Hooke's atom, between two solvable couplings

Two electrons in ℝ³ have H = ½(p₁² + p₂² + r₁² + r₂²) + V in oscillator units, with V = 12/r at distance r. In atomic units that is ω = 1/144. E is the lowest level with relative angular momentum 0 (a singlet) and an unexcited centre of mass.

Bounds are rounded outwards (lower ones down, upper ones up), and λ's fraction of the way between the solvable couplings is rounded down. Relative errors come from the printed numbers.

Write the state as f(r) times the free exp(−r²/4). On f, H = 3 + K + V, and means ⟨…⟩ have the weight r² exp(−r²/2). Here Krᵏ = k rᵏ − k(k + 1) rᵏ⁻². With V = λ/r and ε = E − 3, f = Σcₖrᵏ needs k(k + 1)cₖ = λcₖ₋₁ + (k − 2 − ε)cₖ₋₂, with c₀ = 1.

To end at degree 5 the series needs ε = 5, and then c₁ = (1/2)λ, c₂ = −5/6 + (1/12)λ², c₃ = −(17/72)λ + (1/144)λ³, c₄ = 1/8 − (7/288)λ² + (1/2880)λ⁴, c₅ = (43/2160)λ − (11/8640)λ³ + (1/86400)λ⁵ and c₆ = −1/336 + (191/181440)λ² − (1/25920)λ⁴ + (1/3628800)λ⁶. The largest zero of c₆, λ ≈ 10.21769, gives the nodeless ground state f ≈ 1 + 5.109r + 7.867r² + 4.995r³ + 1.372r⁴ + 0.1343r⁵.

To end at degree 6 the series needs ε = 6, and then c₁ = (1/2)λ, c₂ = −1 + (1/12)λ², c₃ = −(7/24)λ + (1/144)λ³, c₄ = 1/5 − (1/32)λ² + (1/2880)λ⁴, c₅ = (43/1200)λ − (1/576)λ³ + (1/86400)λ⁵, c₆ = −1/105 + (59/25200)λ² − (1/17280)λ⁴ + (1/3628800)λ⁶ and c₇ = −(127/156800)λ + (137/1881600)λ³ − (1/806400)λ⁵ + (1/203212800)λ⁷. The largest zero of c₇, λ ≈ 13.08369, gives likewise f ≈ 1 + 6.542r + 13.27r² + 11.74r³ + 5.025r⁴ + 1.018r⁵ + 0.07780r⁶.

ε(λ) is concave, being a minimum of linear functions, and λ = 12 lies at least 0.62188 of the way from 10.21769 to 13.08369, so ε ≥ 5 + 0.62188 ≥ 5.6218. The two exact states, used as trial states, give the tangents 5 + 1.78231 × 0.363788 ≤ 5.6484 and 6 − 1.08369 × 0.335556 ≤ 5.6364, whose slopes are their means of 1/r. The chord can be rescaled. Give the first problem 0.39 of the relative kinetic energy and 0.324 of the trap, and the second the rest. They use 10.21769(0.39³ × 0.324)^¼ + 13.08369(0.61³ × 0.676)^¼ ≈ 11.9931 of λ, so ε ≥ (13/2)√(0.39 × 0.324) + (15/2)√(0.61 × 0.676) − 3/2 ≥ 5.6267.

At λ = 12 itself, take ε = 5.619, the best from a scan, and stop at degree 6, working with exact coefficients and rounding only for display:
f ≈ 1 + 6r + 11.0635r² + 8.754r³ + 3.2505r⁴ + 0.53596r⁵ + 0.027834r⁶
(K + V − 5.619)f ≈ 0.002247r⁵ + 0.01060r⁶.
Both are positive, so Barta gives ε ≥ 5.619.
With 5.752 and degree 5:
f ≈ 1 + 6r + 11.041r² + 8.6653r³ + 3.1278r⁴ + 0.45624r⁵
(K + V − 5.752)f ≈ −0.005125r⁴ − 0.3431r⁵.
Their signs differ everywhere, so the mean energy is lower and ε ≤ 5.752.

⟨Krᵏ⟩ = 0 and ⟨r⟩ = μ = 2√(2/π) ≈ 1.595769 give ⟨r²⟩ = 3, ⟨r³⟩ = 4μ, ⟨r⁴⟩ = 15, ⟨r⁵⟩ = 24μ, ⟨r⁶⟩ = 105, ⟨r⁷⟩ = 192μ and ⟨r⁸⟩ = 945, and so on. So Barta's unrounded f has ⟨f²⟩ ≈ 88739, mean 5.619 + 0.01226066 and variance 4.127×10⁻⁵. The series ends at degree 7 with one change of sign at λ ≈ 10.85, where the second level is therefore at least 7, and it rises with λ, so Temple subtracts 4.127×10⁻⁵/(7 − 5.63126066).

Against the estimate ε ≈ 5.63123737 from 14 powers:
method | ε | relative error
chord | ≥ 5.6218 | 0.17%
rescaled chord | ≥ 5.6267 | 0.081%
series of degree 6 | ≥ 5.619 | 0.22%
Temple | ≥ 5.6312305 | 0.00012%
better tangent | ≤ 5.6364 | 0.092%
series of degree 5 | ≤ 5.752 | 2.1%
mean of Barta's f | ≤ 5.631261 | 0.00042%
Hence 8.6312305 ≤ E ≤ 8.631261.